Exactly solvable pieces for the SU(4) Heisenberg model on the pendant-spin hexagonal close-packed lattice, J = (1, 1, 1)

SU(4) spins, each with four colours, sit on the infinite hexagonal close-packed lattice with one extra site hanging from every site. Its 3D cell has four sites (A1, A2, B1, B2), and A1(1,0,0) is A1 shifted by (1,0,0) cells. Each cell's 14 bonds form three symmetry classes:
class 1, J₁ = 1: A1–A1(1,0,0), A1–A1(0,1,0), A1–A1(1,1,0), A2–A2(1,0,0), A2–A2(0,1,0), A2–A2(1,1,0) (in a layer, making sheets)
class 2, J₂ = 1: A1–A2, A1–A2(−1,0,0), A1–A2(0,1,0), A1–A2(0,0,−1), A1–A2(−1,0,−1), A1–A2(0,1,−1) (between layers, making a connected net)
class 3, J₃ = 1: A1–B1, A2–B2 (to the pendant sites, making dimers)
H = Σ J Pᵢⱼ counts each bond once, and Pᵢⱼ swaps two sites' colours. Bound the ground-state energy per site, e.

Let pₖ be the mean of ⟨P⟩ over class k. The classes have 3/2, 3/2 and 1/2 bonds per site, so e = (3/2)p₁ + (3/2)p₂ + (1/2)p₃. An operator inequality on a small piece, averaged over its symmetry copies, constrains p₁, p₂ and p₃ in any state. Minimizing e under such constraints gives a lower bound. A piece's sites are numbered as listed. The sum C of all swaps within a set equals Σ (column − row) over the boxes of its Young diagram, which has at most four rows, and subsets' diagrams combine by the Littlewood–Richardson rule. Diagrams are given by row lengths, in the order of the C terms.

Single bonds allow −1 ≤ p₁, p₂, p₃ ≤ 1, so e ≥ −7/2, with the optimum p = (−1, −1, −1).

Stars.
(a) On the 13-arm star {A1, A2, B1, A1(1,0,0), A1(−1,0,0), A1(0,1,0), A1(0,−1,0), A2(−1,0,0), A2(0,1,0), A2(0,0,−1), A1(1,1,0), A1(−1,−1,0), A2(−1,0,−1), A2(0,1,−1)}, the sum of the 13 swaps = C(1…14) − C(2…14) has minimum −3, at [5,4,4,1] [5,4,4] (C = 7, 10), [5,5,3,1] [5,5,3] (C = 9, 12), [6,4,3,1] [6,4,3] (C = 11, 14) and others, and next −2. Its six class-1, six class-2 and one class-3 bonds give 6p₁ + 6p₂ + p₃ ≥ −3, which the last optimum's −13 violates.
By p₃ ≥ −1 and (a), e = (1/4)p₃ + (1/4)(6p₁ + 6p₂ + p₃) ≥ −1/4 − 3/4 = −1, now at p = (−1/3, 0, −1).

Simplices gain nothing, as p = (−1/3, 0, −1) still satisfies all 3 inequalities kept for these pieces, which aren't listed here.

Complete multipartite pieces.
(b) On the complete bipartite graph of 2 + 4 sites {A1, A2, A1(1,0,0), A1(0,−1,0), A2(−1,0,0), A2(0,1,0)}, P₁₃+P₁₄+P₁₅+P₁₆+P₂₃+P₂₄+P₂₅+P₂₆ = C(1…6) − C(3…6) − C(1,2) has minimum −4, at [2,2,1,1] [2,2] [1,1] (C = −5, 0, −1), [3,1³] [3,1] [1,1] (C = −3, 2, −1), [2,2,1,1] [2,1,1] [2] (C = −5, −2, 1) and others, and next −3. Its bonds 1–3, 1–4, 2–5, 2–6 (class 1) and 1–5, 1–6, 2–3, 2–4 (class 2) give 4p₁ + 4p₂ ≥ −4, which the last optimum's −4/3 satisfies.
They gain nothing, as p = (−1/3, 0, −1) still satisfies all 6 inequalities kept for these pieces. The others aren't listed here.

Pieces with weighted inner bonds.
(c) On the octahedron {A1, A2(1,1,0), A2, A1(1,1,0), A1(1,0,0), A2(0,1,0)}, 3(P₃₅+P₃₆+P₄₅+P₄₆) + P₁₃+P₁₄+P₁₅+P₁₆+P₂₃+P₂₄+P₂₅+P₂₆ = C(1…6) + 2C(3…6) − 3C(5,6) − 3C(3,4) − C(1,2) has minimum −10, at [2,2,1,1] [1⁴] [1,1] [1,1] [1,1] (C = −5, −6, −1, −1, −1), [2,2,1,1] [2,2] [2] [2] [1,1] (C = −5, 0, 1, 1, −1), [3,1³] [1⁴] [1,1] [1,1] [2] (C = −3, −6, −1, −1, 1) and others, and next −8. Its six class-1 and six class-2 bonds, counted with their weights, give 10p₁ + 10p₂ ≥ −10, which the last optimum's −10/3 satisfies.
They gain nothing, as p = (−1/3, 0, −1) still satisfies all 58 inequalities kept for these pieces. The others aren't listed here.

Trial states give upper bounds.
A group of n sites, antisymmetrized in n colours, has P = −1 inside. Between groups of n and m sites with s colours in common, ⟨P⟩ = s/(nm).
Colour {A1, A2, B1, B2} with 1,2,3,4, and repeat in every cell. Then p₁ = 1/4, p₂ = (−1 + 5 × 1/4)/6 = 1/24 and p₃ = −1, so e ≤ −1/16 = −0.0625.
Random colours have e = 7/8, and the trial state gains 15/16 on that.

Each row keeps the pieces above it, except in the last column. Gaps run from the exact fractions above to the −1/16 of the trial state, relative to that gain.
pieces added | inequalities kept for these pieces (the strongest for each left side) | e ≥ | gap | e ≥ from these and single bonds
single bonds | 6 | −3.5000 | 367% | −3.5000
stars | 13 | −1.0000 | 100% | −1.0000
simplices | 3 | −1.0000 | 100% | −3.5000
complete multipartite pieces | 6 | −1.0000 | 100% | −2.0000
pieces with weighted inner bonds | 58 | −1.0000 | 100% | −2.0000
The last column also rests on:
  for complete multipartite pieces, e = (1/2)p₃ + (3/8)(4p₁ + 4p₂) ≥ −1/2 − 3/2 = −2
  for pieces with weighted inner bonds, e = (1/2)p₃ + (3/20)(10p₁ + 10p₂) ≥ −1/2 − 3/2 = −2
Of the inequalities kept in all rows together, 77 aren't printed above, as no bound in the table needs them.

So −1.0000 ≤ e ≤ −0.0625. The trial state leaves slack 0 in p₃ ≥ −1 and 15/4 in (a). Multiplied by 1/4 and 1/4, that is 0% and 100% of the gap of 15/16.

With unweighted pieces alone, the bound depends on the number of colours as follows:
colours | inequalities that decide | e ≥
2 | p₃ ≥ −1 (bond); 6p₁ + p₃ ≥ −1 (seven-arm star); 3p₁ + 6p₂ ≥ 1 (triangular bipyramid) | −1/4
3 | p₃ ≥ −1 (bond); 6p₁ + 6p₂ + p₃ ≥ −2 (13-arm star) | −3/4
4 | p₃ ≥ −1 (bond); 6p₁ + 6p₂ + p₃ ≥ −3 (13-arm star) | −1
5 | p₃ ≥ −1 (bond); 6p₁ + 6p₂ + p₃ ≥ −4 (13-arm star) | −5/4
6 | p₃ ≥ −1 (bond); 6p₁ + 6p₂ + p₃ ≥ −5 (13-arm star) | −3/2
8 | p₃ ≥ −1 (bond); 6p₁ + 6p₂ + p₃ ≥ −7 (13-arm star) | −2